CN¹²⁺ at a bond length of 0.15: a lower bound from the local energy, built term by term

An electron moves around two fixed nuclei on the z axis: A, of charge 7, at z = −0.075, and B, of charge 6, at z = 0.075. Its distances are a from A and b from B. E is the ground-state energy. In atomic units, without the constant Coulomb energy between A and B,
  H = −∇²/2 + V, with V = −7/a − 6/b.
A large variational calculation gives E ≈ −61.9902 (computed), and the continuum starts at 0. The task is to prove a lower bound without a basis set.

Use the prolate spheroidal coordinates λ = 20(a + b)/3 and μ = 20(a − b)/3, and let p = λ² − μ², so that λ ≥ 1, −1 ≤ μ ≤ 1 and V = 40μ/(3p) − 520λ/(3p). The lowest state is unique and has no nodes, so it is a function of λ and μ. With Δ = ∇²,
  |∇λ|² = 1600(λ² − 1)/(9p), |∇μ|² = 1600(1 − μ²)/(9p), ∇λ·∇μ = 0, Δλ = 3200λ/(9p), Δμ = −3200μ/(9p).

The local energy of φ = exp(−S) is
  W = Hφ/φ = V + ΔS/2 − |∇S|²/2.
For any state ψ of this form, integration by parts gives ⟨ψ|H − W|ψ⟩ = ∫|∇ψ − ψ∇φ/φ|²/2 ≥ 0, so E ≥ inf W (Barta's inequality). Here S must be finite inside the region. It may have cusps, but no kink across a surface, which would add a delta function to W. W is concave in the coefficients of S, so optimizing them is a convex problem with one constraint for each configuration, and only a few constraints are active. Adding a multiple of f to S changes W at the rate Δf/2 − ∇S·∇f. It can raise the best bound by at most its coefficient times the sum of these rates, weighted by the active constraints' Lagrange multipliers. Limits are for ε → 0⁺. Where W diverges, the constraint is that its leading coefficient is not negative, and the rates are those of that coefficient. The rates use the printed coefficients. Multipliers and optimized values are only computed. The multipliers add up to 1, apart from those where W diverges, and negligible ones are left out. “Proved” means that W ≥ the bound, with its denominators cleared, was verified rigorously for all configurations by Bernstein subdivision. Proved bounds are rounded down, and the gaps and their percentages come from the bounds and E as printed.

Start with S = αλ + βμ, for which
  W = −800α²(λ² − 1)/(9p) − 800β²(1 − μ²)/(9p) + 40(40α − 39)λ/(9p) + 40(3 − 40β)μ/(9p).
With β = 0.075 and α = 0.98, E ≥ −86 is proved, which leaves a gap of 24 to the computed E.
At the optimum, the active constraints are:
  (1) λ = 3, μ = 1 (on the axis, 0.15 from B): W = −800α²/9 + 200α/3 − 200β/9 − 190/3, multiplier 1
  (2) λ = 1, μ = ε − 1 (at A): εW → 800α/9 + 800β/9 − 280/3, multiplier 0.72
  (3) λ = 1 + ε, μ = 1 (at B): εW → 800α/9 − 800β/9 − 80, multiplier 0.47
Constraint (1) lies on μ = 1, where
  W = −800α²/9 + 40(3 − 40β)/(9(λ² − 1)) + 40(40α − 39)λ/(9(λ² − 1)).

Each new term comes from a scan of simple ones, with constants sized from the variational wave function. Every candidate in turn is added, with all the coefficients roughly optimized, and one is picked by how much of the gap it closes, with a penalty for a long Δf. The other candidates shown are sampled afterwards, favouring those that gain, but leaving out any that beat it or nearly tie. Pairs of the candidates shown are tried too, though some may be skipped. A pair is kept only if it looks clearly better than those tried that include the term picked and have no tiny coefficient. The search also tries dropping a term that it added earlier, or changing any constant in it. These tries are reported only when they are adopted.

Round 1. About 50 candidates are tried for a term γf, including these:
  f = ln(4 − μ), Δf = (3200μ/(4 − μ) − 1600(1 − μ²)/(4 − μ)²)/(9p).
  f = ln(1 + μ²), Δf = (3200(1 − 3μ²)/(1 + μ²) + 6400(μ⁴ − μ²)/(1 + μ²)²)/(9p).
  f = λμ, Δf = 0.
  f = μ², Δf = 3200(1 − 3μ²)/(9p).
  f = ln(λ), Δf = 1600(1/λ² + 1)/(9p).
With all the coefficients optimized again:
  f | rates at (1), (2), (3) | weighted sum | best γ | bound
  ln(4 − μ) | 7.4, −18, 30 | 8.5 | 4.2 | −64.9
  ln(1 + μ²) | −22, −89, −89 | −130 | −0.19 | −67.1
  λμ | −170, 0, 0 | −170 | no gain (meaning under about 1% of what is left to gain)
  μ² | −44, −180, −180 | −260 | −0.12 | −63.8
  ln(λ) | −46, 89, 89 | 60 | no gain
Keep μ², so that S = αλ + βμ + γμ².
With γ = −0.12, β = 0.086 and α = 0.78, E ≥ −63.82 is proved, which leaves a gap of 1.8.
At the optimum, the active constraints are:
  (1) λ = 1.83, μ = −0.49 (0.10 from A): multiplier 0.75
  (2) λ = 1.82, μ = 0.85 (0.073 from B): multiplier 0.25

Round 2. About 45 candidates are tried for a term δf, including these:
  f = ln(2 + μ), Δf = (1600(μ² − 1)/(2 + μ)² − 3200μ/(2 + μ))/(9p).
  f = ln(1 + λ), Δf = 1600/(9(λ² − μ²)).
  f = μ/(2 + λ), Δf = (−3200μ/(2 + λ) − 3200λμ/(2 + λ)² + 3200μ(λ² − 1)/(2 + λ)³)/(9p).
  f = μ/(1 + λ), Δf = (−3200μ/(1 + λ) − 3200λμ/(1 + λ)² + 3200μ(λ² − 1)/(1 + λ)³)/(9p).
  f = ln(0.3 + μ²), Δf = (3200(1 − 3μ²)/(0.3 + μ²) + 6400(μ⁴ − μ²)/(0.3 + μ²)²)/(9p).
With all the coefficients optimized again:
  f | rates at (1), (2) | weighted sum | best δ | bound
  ln(2 + μ) | 3.2, −21 | −2.9 | −0.079 | −63.59
  ln(1 + λ) | −8.4, −9.6 | −8.7 | −0.17 | −62.30
  μ/(2 + λ) | 3.83, −12.3 | −0.20 | no gain
  μ/(1 + λ) | 3.9, −14 | −0.58 | no gain
  ln(0.3 + μ²) | −26, −100 | −45 | −0.0020 | −63.71
Keep ln(1 + λ), so that S = αλ + βμ + γμ² + δ ln(1 + λ).
With δ = −0.17, γ = −0.119, β = 0.0879 and α = 0.8372, E ≥ −62.31 is proved, which leaves a gap of 0.32.
At the optimum, the active constraints are:
  (1) λ = 1.65, μ = −0.48 (0.088 from A): multiplier 0.66
  (2) λ = 1.63, μ = 0.85 (0.059 from B): multiplier 0.2
  (3) λ = 1/ε + 1, μ = 0 (far away, in the midplane): W → −800α²/9, multiplier 0.14
Constraint (3) lies on λ = 1/ε + 1, where
  W → −800α²/9.

Round 3. About 40 candidates are tried for a term ηf, including these:
  f = μ²/(0.3 + μ²), Δf = (3200(1 − 3μ²)/(0.3 + μ²) + 3200(7μ⁴ − 5μ²)/(0.3 + μ²)² + 12800(μ⁴ − μ⁶)/(0.3 + μ²)³)/(9p).
  f = 1/λ², Δf = 3200(1/λ² − 3/λ⁴)/(9p).
  f = ln(2 + μ).
  f = λ/(1 + λ), Δf = 3200/(9(1 + λ)²(λ² − μ²)).
With all the coefficients optimized again:
  f | rates at (1), (2), (3) | weighted sum | best η | bound
  μ²/(0.3 + μ²) | −67, −50, 0 | −54 | −0.0015 | −62.23
  1/λ² | 40, 50, 0 | 36 | 0.00050 | −62.28
  ln(2 + μ) | 3.3, −28, 0 | −3.4 | −0.077 | −62.10
  λ/(1 + λ) | −3.4, −3.7, 0 | −3.0 | −0.010 | −62.27
Keep ln(2 + μ), so that S = αλ + βμ + γμ² + δ ln(1 + λ) + η ln(2 + μ).
With η = −0.077, δ = −0.172, γ = −0.128, β = 0.12196 and α = 0.8358, E ≥ −62.101 is proved, which leaves a gap of 0.11.
At the optimum, the active constraints are:
  (1) λ = 1.64, μ = −0.51 (0.085 from A): multiplier 0.42
  (2) λ = 1.65, μ = 0.6 (0.079 from B): multiplier 0.39
  (3) λ = 1/ε + 1, μ = 0 (far away, in the midplane): W → −800α²/9, multiplier 0.14
  (4) λ = 1.65, μ = −1 (on the axis, 0.049 from A): multiplier 0.05
Constraint (4) lies on μ = −1, where
  W = 1600δλ/(9(1 + λ)(λ² − 1)) − 800δ/(9(1 + λ)²) + 40(40β − 80γ + 40η − 3)/(9(λ² − 1)) + 40(40α − 39)λ/(9(λ² − 1)) − 800(α + δ/(1 + λ))²/9.

Round 4. About 35 candidates are tried for a term ζf, including these:
  f = ln(1.3 + μ), Δf = (1600(μ² − 1)/(1.3 + μ)² − 3200μ/(1.3 + μ))/(9p).
  f = μ²/(0.1 + μ²), Δf = (3200(1 − 3μ²)/(0.1 + μ²) + 3200(7μ⁴ − 5μ²)/(0.1 + μ²)² + 12800(μ⁴ − μ⁶)/(0.1 + μ²)³)/(9p).
  f = ln(1.3 − μ), Δf = (3200μ/(1.3 − μ) − 1600(1 − μ²)/(1.3 − μ)²)/(9p).
  f = μ²/(1 + μ²), Δf = (3200(1 − 3μ²)/(1 + μ²) + 3200(7μ⁴ − 5μ²)/(1 + μ²)² + 12800(μ⁴ − μ⁶)/(1 + μ²)³)/(9p).
With all the coefficients optimized again:
  f | rates at (1), (2), (3), (4) | weighted sum | best ζ | bound
  ln(1.3 + μ) | −9.90, −28.9, 0, 344 | 1.8 | 0.0027 | −62.092
  μ²/(0.1 + μ²) | −100, −72, 0, −17 | −71 | −0.00016 | −62.087
  ln(1.3 − μ) | −23, 11, 0, −45 | −7.6 | −0.0041 | −62.069
  μ²/(1 + μ²) | −11, −29, 0, −52 | −19 | −0.0032 | −62.058
Keep μ²/(1 + μ²), so that S = αλ + βμ + γμ² + δ ln(1 + λ) + η ln(2 + μ) + ζμ²/(1 + μ²).
With ζ = −0.003, η = −0.063, δ = −0.172, γ = −0.1238, β = 0.1152 and α = 0.8355, E ≥ −62.061 is proved, which leaves a gap of 0.071.
At the optimum, the active constraints are:
  (1) λ = 1.65, μ = −0.27 (0.10 from A): multiplier 0.41
  (2) λ = 1.64, μ = 0.76 (0.066 from B): multiplier 0.24
  (3) λ = 1/ε + 1, μ = 0 (far away, in the midplane): W → −800α²/9, multiplier 0.14
  (4) λ = 1.65, μ = −0.49 (0.087 from A): multiplier 0.14
  (5) λ = 1.65, μ = −1 (on the axis, 0.049 from A): multiplier 0.07

Round 5. About 35 candidates are tried for a term κf, including these:
  f = λ/(1 + λ).
  f = λμ.
  f = μ²/(1 + λ), Δf = (3200(1 − 3μ²)/(1 + λ) − 3200λμ²/(1 + λ)² + 3200μ²(λ² − 1)/(1 + λ)³)/(9p).
  f = μ⁴/λ², Δf = 3200(2μ²/λ² − μ⁴/λ⁴ − 3μ⁴/λ²)/(3p).
  f = ln(5 + λ²), Δf = (3200(3λ² − 1)/(5 + λ²) + 6400(λ² − λ⁴)/(5 + λ²)²)/(9p).
  f = ln(λ).
With all the coefficients optimized again:
  f | rates at (1), (2), (3), (4), (5) | weighted sum | best κ | bound
  λ/(1 + λ) | −3.1, −3.6, 0, −3.3, −4.8 | −2.9 | −0.011 | −62.026
  λμ | 8.95, −77.6, 0, 28.9, 137 | −1.3 | no gain
  μ²/(1 + λ) | 22, −19, 0, 12, −73 | 1.0 | no gain
  μ⁴/λ² | 9.9, 22, 0, 27, −95 | 6.5 | 0.00019 | −62.057
  ln(5 + λ²) | 14, 18, 0, 15, 21 | 14 | 0.0025 | −62.027
  ln(λ) | −8.1, −9.1, 0, −8.7, −12 | −7.6 | −0.0036 | −62.032
Keep λ/(1 + λ), so that S = αλ + βμ + γμ² + δ ln(1 + λ) + η ln(2 + μ) + ζμ²/(1 + μ²) + κλ/(1 + λ).
With κ = −0.011, ζ = −0.003, η = −0.063, δ = −0.1675, γ = −0.12373, β = 0.11523 and α = 0.83532, E ≥ −62.028 is proved, which leaves a gap of 0.038.

In all, S = 0.83532λ + 0.11523μ − 0.12373μ² − 0.1675 ln(1 + λ) − 0.063 ln(2 + μ) − 0.003μ²/(1 + μ²) − 0.011λ/(1 + λ)
gives E ≥ −62.028. The gap is 0.16% of the first one, and 0.061% of the binding energy. Optimized, all the terms give −62.026, and leaving out one that was added earlier would give:
  without μ²: −64.6
  without ln(1 + λ): −62.28
  without ln(2 + μ): −62.20
  without μ²/(1 + μ²): −62.065